Random isotopes in a harmonic body-centred cubic lattice: the zero-point energy

Atoms of mass 1 on an infinite body-centred cubic lattice move in three dimensions. A spring along the unit vector d costs ½K(d·(x_i − x_j))², with K = 1 to first neighbours (4 springs per atom). Independently, with probability 1/5, each atom has its mass multiplied by 4.
Bound the quantum ground-state energy per atom, e, with ħ = 1.

Bounds and ranges, including those in percent, are rounded outwards (lower ends down, upper ends up). Gaps and other percentages come from the printed bounds.

Let ξ = 1 or 1/4 be the factor on an atom's inverse mass, so that ξ_k = ⟨ξᵏ⟩ = 0.85, 13/16, 0.803125, 205/256. With D the force-constant matrix in mass-weighted coordinates, e = ½ tr √D per atom. This is 2.28693 to 2.28990 if every ξ = 1, and 1.14346 to 1.14495 if every ξ = 1/4. It is jointly concave in the ξ's and, as a trace norm, jointly convex in their square roots. By Jensen's inequality, the uniform crystal with ξ = 0.85 gives e ≤ 2.1112, and that with ξ = 0.81 = ⟨√ξ⟩² gives e ≥ 2.0582. The latter is also the energy of two pure domains, up to rounding.

At most μ₀ = 3 modes per atom can have ω > 0. The moments μ_k = tr Dᵏ per atom are sums over closed walks on the atoms. Staying has the matrix weight Σ K ddᵀ/m, and stepping along a spring −K ddᵀ/m. Using one atom j times brings a factor ξ_j:
μ₁ = 8ξ₁ = 6.8
μ₂ = (64/3)ξ₂ + 8ξ₁² = 3467/150
μ₃ = (512/9)ξ₃ + 64ξ₁ξ₂ = 809/9
μ₄ = (4096/27)ξ₄ + (2048/9)ξ₁ξ₃ + (1096/9)ξ₂² + (80/3)ξ₁²ξ₂ + (32/27)ξ₁⁴ ≈ 373.4889

Now 2e sums ω over the modes, and μ_k sums ω²ᵏ. By Hölder's inequality, e ≤ ½√(μ₀μ₁) ≤ 2.2584 and e ≥ ½√(μ₁³/μ₂) ≥ 1.8441. Polynomials that are nonnegative for ω ≥ 0 and have no odd power beyond ω, summed over the modes, do better:
(ω − 1)²(ω − 2)²(ω² + 6ω + 11) = ω⁶ − 12ω⁴ + 75ω² − 108ω + 44 ≥ 0, so 216e ≤ 44μ₀ + 75μ₁ − 12μ₂ + μ₃, or e ≤ 2.1044.
ω(ω − 1.5)²(ω − 2)²(244ω³ + 1708ω² + 4309ω + 4116) = 244ω⁸ − 3194ω⁶ + 16155.25ω⁴ − 47655ω² + 37044ω ≥ 0, so 74088e ≥ 47655μ₁ − 16155.25μ₂ + 3194μ₃ − 244μ₄, or e ≥ 1.9790.

Such polynomials with n double roots need the moments up to μ_2n, and the best roots are Gauss nodes. The moments are exact, from an expansion in the fluctuations of ξ with the listed number of terms.
n | μ_2n/μ_(2n−1) | terms | e ≥ | e ≤ | gap/upper bound | seconds from n − 1 to n
2 | 4.16 | 1872 | 1.988 | 2.103 | 5.5% | 0.01
3 | 4.44 | 20080 | 2.030 | 2.079 | 2.4% | 0.08
4 | 4.60 | 201408 | 2.0471 | 2.0721 | 1.2% | 0.9
5 | 4.70 | 1936304 | 2.0546 | 2.0693 | 0.71% | 11
The moments haven't caught up with the lower bound from uniform crystals, and 2.0582 ≤ e ≤ 2.0693.

The random mixture lies at most 0.54% above two pure domains. At other probabilities, with n = 4 or the domains for the lower bound:
probability | μ₁ | μ₂ | e ≥ | e ≤ | excess over domains
0.1 | 7.4 | 15707/600 | 2.1725 (domains) | 2.1836 | at most 0.51%
0.25 | 6.5 | 2075/96 | 2.0010 (domains) | 2.0161 | at most 0.76%
0.5 | 5 | 347/24 | 1.7151 (domains) | 1.7331 | at most 1.1%
0.75 | 3.5 | 755/96 | 1.4293 (domains) | 1.4445 | at most 1.1%
0.9 | 2.6 | 2507/600 | 1.2578 (domains) | 1.2693 | at most 0.92%